Bounds on the magnetization curve of the mixed-spin (1, 1/2) Heisenberg antiferromagnet on a bond-depleted triangular lattice, J = (1/3, 2/3, 1)

Spins 1 (A sites) and 1/2 (B sites) sit on an infinite triangular lattice with 2/7 of its bonds removed. Its 2D cell has seven sites (A, B1 to B6), and B3(−1,1) is B3 shifted by (−1,1) cells. Each cell's 15 bonds form three symmetry classes:
class 1, J₁ = 1/3: B1–B5, B1–B6, B2–B3, B2–B4, B3–B4, B5–B6 (making triangles)
class 2, J₂ = 2/3: A–B1, A–B2, A–B3(−1,1), A–B4(−1,0), A–B5(0,1), A–B6(−1,1) (making six-arm stars)
class 3, J₃ = 1: B1–B3(−1,0), B2–B6, B4–B5(0,1) (making dimers)
H = Σ J Sᵢ·Sⱼ − h Σ Sᶻᵢ counts each bond once, with ħ = 1. Bound the ground-state energy per site e at every h ≥ 0, and the field h* at which all spins become polarized.

Decimal bounds and ranges are rounded outwards (lower ends down, upper ends up), the cone's coefficient of sin²θ up and its highest h down. Gaps and the trial energy's size come from the rounded bounds.

Let c₁, c₂, c₃ be the mean of ⟨S·S⟩ over each class, and m that of ⟨Sᶻ⟩, which by site letter is m = (1/7)m(A) + (6/7)m(B). Then e = (2/7)c₁ + (4/7)c₂ + (3/7)c₃ − hm. A piece with total spin T has Tᶻ ≤ T, so any rising line under its levels, plotted against T, is an operator inequality in Tᶻ. Averaged over the piece's symmetry copies, it holds for these means in any state. S₁, S₂, … are a piece's spins as listed, and a sum of spins shares its letter with its quantum number.

The bond B1–B5 has levels −3/4, 1/4 at T = 0, 1, so c₁ ≥ max[−3/4, 2m(B) − 3/4].
The bond B1–A has levels −1, 1/2 at T = 1/2, 3/2, so c₂ ≥ max[−1, (3/2)m(A) + (3/2)m(B) − 7/4].
The bond B1–B3(−1,0) likewise gives c₃ ≥ max[−3/4, 2m(B) − 3/4].
(a) On the six-arm star {A, B1, B2, B4(−1,0), B5(0,1), B3(−1,1), B6(−1,1)}, K = S₂+…+S₇ and T = S₁+K give S₁·K = (1/2)T(T+1) − (1/2)K(K+1) − 1. Its lowest level for each T is −2, −3, −4, −1, 3 at T = 0, 1, 2, 3, 4, and Tᶻ averages to m(A) + 6m(B). So
  6c₂ ≥ max[−4, 3m(A) + 18m(B) − 10, 4m(A) + 24m(B) − 13].
(b) On the triangle {B1, B5, B6}, T = S₁+S₂+S₃ gives S₁·S₂ + S₁·S₃ + S₂·S₃ = (1/2)T(T+1) − 9/8. Its lowest level for each T is −3/4, 3/4 at T = 1/2, 3/2, and Tᶻ averages to 3m(B). So
  3c₁ ≥ max[−3/4, (9/2)m(B) − 3/2].
(c) On the square {B2, B5(0,1), B4, A} (opposite corners first), K = S₁+S₂, L = S₃+S₄ and T = K+L give K·L = (1/2)T(T+1) − (1/2)L(L+1) − (1/2)K(K+1). Its lowest level for each T is −5/2, −1, 3/2 at T = 1/2, 3/2, 5/2, and Tᶻ averages to m(A) + 3m(B). So
  c₁ + 2c₂ + c₃ ≥ max[−5/2, (3/2)m(A) + (9/2)m(B) − 13/4, (5/2)m(A) + (15/2)m(B) − 19/4].
(d) On the two-arm star {B1, B3(−1,0), A}, K = S₂+S₃ and T = S₁+K give S₁·K = (1/2)T(T+1) − (1/2)K(K+1) − 3/8. Its lowest level for each T is −3/4, −5/4, 3/4 at T = 0, 1, 2, and Tᶻ averages to m(A) + 2m(B). So
  c₂ + c₃ ≥ max[−5/4, 2m(A) + 4m(B) − 13/4].

Minimizing e under these, with c₁ ≤ 1/4, c₂ ≤ 1/2, c₃ ≤ 1/4, |m(A)| ≤ 1 and |m(B)| ≤ 1/2, gives a broken line:
h | optimal c₁, c₂, c₃ | optimal m(A), m(B) | e ≥
0 to 18/13 | −1/4, −2/3, −7/12 | 17/36, 1/12 | −59/84 − (5/36)h
18/13 to 27/16 | −1/4, −2/3, −5/12 | 1/3, 1/6 | −53/84 − (4/21)h
27/16 to 41/16 | −1/16, −2/3, −1/6 | 1/4, 7/24 | −79/168 − (2/7)h
41/16 to 71/22 | −1/52, −17/39, −17/156 | 7/13, 25/78 | −47/156 − (32/91)h
71/22 to 239/66 | 1/11, −1/6, 5/132 | 7/11, 13/33 | −7/132 − (3/7)h
above 239/66 | 1/4, 1/2, 1/4 | 1, 1/2 | 13/28 − (4/7)h
As e is concave in h, and its slope is at least −4/7, only the corners need proof, each by a positive combination of the inequalities. For example:
  h = 0: e = (1/7)c₂ + (2/7)c₁ + (3/7)(c₂ + c₃) ≥ −2/21 − 1/14 − 15/28 = −59/84
  h = 41/16: e = (15/56)(c₃ − 2m(B)) + (1/8)(2c₂ − m(A) − 6m(B)) + (1/16)(2c₁ − 3m(B)) + (9/112)(2c₁ + 4c₂ + 2c₃ − 3m(A) − 9m(B)) ≥ −45/224 − 5/12 − 1/16 − 117/224 = −101/84
  h = 239/66: e = (24/77)(c₃ − 2m(B)) + (26/231)(3c₂ − 2m(A) − 12m(B)) + (13/154)(2c₁ − 3m(B)) + (9/154)(2c₁ + 4c₂ + 2c₃ − 5m(A) − 15m(B)) ≥ −18/77 − 169/231 − 13/154 − 171/308 = −1483/924

Trial states give upper bounds. In the cone state the spins have azimuth 0° at A, 165° at B1, 195° at B2, 75° at B3, 315° at B4, 285° at B5, 45° at B6, advancing by 120° and 240° per cell along the axes, and one polar angle θ. So e ≤ −0.4044 sin²θ + (13/28) cos²θ − (4/7)h cos θ, which is least at cos θ ≈ 0.3289 h, up to 1.
State 1 has all spins up: c₁ = 1/4, c₂ = 1/2, c₃ = 1/4 and m = 4/7, so e ≤ 13/28 − (4/7)h.

The pieces are added one at a time below. Gaps are relative to 0.404, the size of the trial energy at h = 0. The last column is what the inequalities allow once e is at most the trial energy, before that is rounded.
h | e ≥ from bonds | with (a) | with (b) | with (c) | with (d) | e ≤ | gap | m over its saturated value
0 | −1.108 | −0.917 | −0.774 | −0.774 | −0.703 | −0.404 (cone) | 74% | ≤ 0.55
1 | −1.179 | −1.020 | −0.877 | −0.862 | −0.842 | −0.498 (cone) | 85% | ≤ 0.74
2 | −1.250 | −1.124 | −1.089 | −1.042 | −1.042 | −0.780 (cone) | 65% | 0.06 to 0.90
3 | −1.679 | −1.409 | −1.374 | −1.357 | −1.357 | −1.250 (cone) | 26% | 0.39 to 1.00

Above h = 239/66 the lower bound equals the polarized state's energy, so h* ≤ 239/66. The cone is lower than that state up to h = 3.040. Small tilts εu, with u = 3, −1, −2, 1, 2, −2, 2 on A, B1, B2, B3, B4, B5, B6 and reversed with each step along the first axis, do better. As Σ(uᵢ − uⱼ)² is 52, 132 and 32 by class, they change a cell's energy by ε²/2 times hΣSᵢuᵢ² − ΣJSᵢSⱼ(uᵢ − uⱼ)² = 18h − 169/3, which is negative for h < 169/54. So 3.129 ≤ h* ≤ 3.622.